The order of the low levels of BHe₂⁷⁺ (isosceles triangle with apex angle 90°, R = 0.5 bohr)

Two electrons move in the continuum around fixed nuclei: He(1) and He(2) are each a distance R from B, at an angle of 90°, where R = 0.5. In atomic units Ĥ = h₁ + h₂ + 1/r₁₂, with h = −∇²/2 − 2/r_He(1) − 5/r_B − 2/r_He(2). Energies omit the nuclear repulsion, 2·10/0.5 + 4/0.7071 ≈ 45.657. The point group is C2v, with He(1) at (0, 0.35, −0.20), B at (0, 0, 0.16) and He(2) at (0, −0.35, −0.20). Levels are numbered 1¹A₁, 2¹A₁, … in each sector. How much of their order can be proved?

Bounds are rounded outwards (lower ones down, upper ones up). Gaps come from the printed numbers.

The states of h below −1.95 are counted by the eigenvalues above 1 of its Birman–Schwinger kernel. Expanding that in 1950 Sturmians, with a bound on the rest, shows that eigenvalue number 31 is at most 0.926, so there are only 30: 13×a₁ + 7×b₂ + 7×b₁ + 3×a₂. Gaussian orbitals |i⟩ approximate those, and 3×b₂ + 5×a₁ + a₂ + 2×b₁ more allow for correlation. Bounds on their residuals prove h ≥ Σ eᵢ|i⟩⟨i| − 1.95(1 − P), where P projects on all 41. These are the main ones used below, with their radius about the centre of charge, their mean inverse distance from each kind of centre (which shows where they sit) and their e:

orbital | √⟨r²⟩ | ⟨1/r_He(1)⟩ | ⟨1/r_B⟩ | e
1a₁ | 0.350 | 2.14 | 4.98 | −20.676
2a₁ | 0.647 | 2.06 | 2.19 | −10.018
1b₂ | 0.661 | 2.19 | 1.83 | −9.919
1b₁ | 0.759 | 1.43 | 1.71 | −8.175
3a₁ | 1.0 | 1.11 | 1.60 | −7.068
4a₁ | 1.3 | 1.11 | 1.02 | −4.731
2b₂ | 1.2 | 1.10 | 1.07 | −4.729

Without repulsion a configuration has its bare energy, the sum of its e. A state with an electron outside P is only known to lie above −20.676 − 1.95 = −22.626, a ceiling on every bound from these orbitals. Bazley's projection restores part of the repulsion: by Cauchy–Schwarz, 1/r₁₂ is at least the operator that is (Q r₁₂ Q)⁻¹ on a set Q of configurations and 0 elsewhere, so that replacement lowers every level. Here Q holds all 1681 products, and the true Ĥ in the same space gives upper bounds (31 s). Each gap is relative to the level's distance below the one-electron ion at −20.669.

level | leading configuration (uncertified) | its bare energy | lower | upper | gap
1¹A₁ | (1a₁)² 99% | −20.676 − 20.676 = −41.352 | −38.543 | −38.304 | 1.4%
1³A₁ | 1a₁ 2a₁ over 99% | −20.676 − 10.018 = −30.694 | −29.196 | −29.161 | 0.41%
1³B₂ | 1a₁ 1b₂ over 99% | −20.676 − 9.919 = −30.595 | −29.089 | −29.056 | 0.39%
1¹B₂ | 1a₁ 1b₂ 98% | −20.676 − 9.919 = −30.595 | −28.770 | −28.669 | 1.3%
2¹A₁ | 1a₁ 2a₁ 98% | −20.676 − 10.018 = −30.694 | −28.768 | −28.628 | 1.8%
1³B₁ | 1a₁ 1b₁ 99% | −20.676 − 8.175 = −28.851 | −27.448 | −27.415 | 0.49%
1¹B₁ | 1a₁ 1b₁ 98% | −20.676 − 8.175 = −28.851 | −27.242 | −27.159 | 1.3%
2³A₁ | 1a₁ 3a₁ 99% | −20.676 − 7.068 = −27.744 | −26.576 | −26.549 | 0.46%
3¹A₁ | 1a₁ 3a₁ 97% | −20.676 − 7.068 = −27.744 | −26.401 | −26.318 | 1.5%
3³A₁ | 1a₁ 4a₁ 94% | −20.676 − 4.731 = −25.407 | −24.513 | −24.480 | 0.87%
4¹A₁ | 1a₁ 4a₁ 96% | −20.676 − 4.731 = −25.407 | −24.471 | −24.418 | 1.4%
2³B₂ | 1a₁ 2b₂ 96% | −20.676 − 4.729 = −25.405 | −24.444 | −24.404 | 1.1%
2¹B₂ | 1a₁ 2b₂ 96% | −20.676 − 4.729 = −25.405 | −24.432 | −24.385 | 1.3%

The same calculation puts every other level at −24.224 or above, so exactly 7·1 + 6·3 = 25 states lie lower, counting each level's spin and spatial degeneracy. The proved order is 1¹A₁ < 1³A₁ < 1³B₂ < {1¹B₂, 2¹A₁} < 1³B₁ < 1¹B₁ < 2³A₁ < 3¹A₁ < 3³A₁ < {4¹A₁, 2³B₂, 2¹B₂}, with overlapping enclosures in braces. Repulsion puts 1³B₂ below 2¹A₁, although 1a₁ 1b₂ starts 0.099 above 1a₁ 2a₁.

Separate Temple–Lehmann bounds with correlated Gaussians narrow 1¹A₁ to [−38.3154194, −38.3154016], 1³A₁ to [−29.164542, −29.164150], 1³B₂ to [−29.059432, −29.059323], 2¹A₁ to [−28.64178, −28.64111] and 3¹A₁ to [−26.3307, −26.3292]. That sharpens the order to 1¹A₁ < 1³A₁ < 1³B₂ < 1¹B₂ < 2¹A₁ < 1³B₁ < 1¹B₁ < 2³A₁ < 3¹A₁ < 3³A₁ < {4¹A₁, 2³B₂, 2¹B₂}.

Where one configuration makes up at least half of both a triplet and a singlet of the same symmetry, the best of these enclosures test Hund's rule. The means are those of the pure configuration in each spin:

configuration | levels | ⟨r₁₂⟩ | ⟨1/r₁₂⟩ | singlet − triplet | lower level
1a₁ 2a₁ | 1³A₁, 2¹A₁ | 0.750, 0.648 | 1.56, 2.16 | [0.522370, 0.523432] | triplet
1a₁ 1b₂ | 1³B₂, 1¹B₂ | 0.748, 0.645 | 1.56, 2.01 | [0.289323, 0.390432] | triplet
1a₁ 1b₁ | 1³B₁, 1¹B₁ | 0.804, 0.729 | 1.47, 1.79 | [0.173, 0.289] | triplet
1a₁ 3a₁ | 2³A₁, 3¹A₁ | 0.964, 0.936 | 1.22, 1.50 | [0.2183, 0.2468] | triplet
1a₁ 4a₁ | 3³A₁, 4¹A₁ | 1.25, 1.25 | 0.964, 1.02 | [0.009, 0.095] | triplet
1a₁ 2b₂ | 2³B₂, 2¹B₂ | 1.14, 1.14 | 1.04, 1.08 | [−0.028, 0.059] | undecided